Onsager's bound for 13 ions in a round harmonic trap

13 classical point ions move in three dimensions, each of charge q = 1. A pair at distance r has the energy qq′/r, and the trap gives each particle ρ²/2, where ρ is its distance from the centre. A charge 30 of the same sign is fixed at the centre. Enclose the lowest energy E₀.

Bounds are rounded outwards (lower ones down, upper ones up). Gaps come from the printed bounds.

Onsager's idea is to smear each charge over a ball of radius a. By Newton's theorem that can only lower the repulsions, and it adds the self-energy 3q²/(5a). The result is a charged fluid, whose energy is convex in its density, so it can't lie below the fluid's equilibrium.

The fluid. A layer that encloses the charge y balances at ρ³ = y, and adds (3/2)(y²)^(1/3) per unit charge, whose integral is 0.9(y⁵)^(1/3). Here y runs from 30 to 43, so ρ runs from 3.1072 to 3.5034 and the energy is 214.31.

Smearing also raises a particle's trap energy by (3/10)qa². The two costs are least at a³ = q, when the ball has the fluid's density, and then total 0.9q²/a. So a = 1, and with the unrounded a each particle costs 0.9. Subtracting 11.70 gives E₀ ≥ 202.61.

The best of 300 numerical descents gives 202.61 ≤ E₀ ≤ 206.77. Its particles lie at these ρ:
fluid | crystal | 2a | median distance to the nearest particle
3.11–3.50 | 13 at 3.25–3.26 | 2.00 | 3.00

No two balls overlap in it, so the whole gap is the smeared crystal's energy above the fluid's. Relative to the correlation energy, 7.540, by which the crystal undercuts the 214.31 of the fluid, the gap is 55%. Other shapes, each at its best size, do no better:
smearing | lower bound | gap
hollow spheres | 202.02 | 63%
Gaussian clouds | 202.21 | 60%

By the virial theorem the trap holds a third of E₀, so in any ground state its energy is between 67.53 and 68.93, and the root-mean-square ρ between 3.2232 and 3.2565.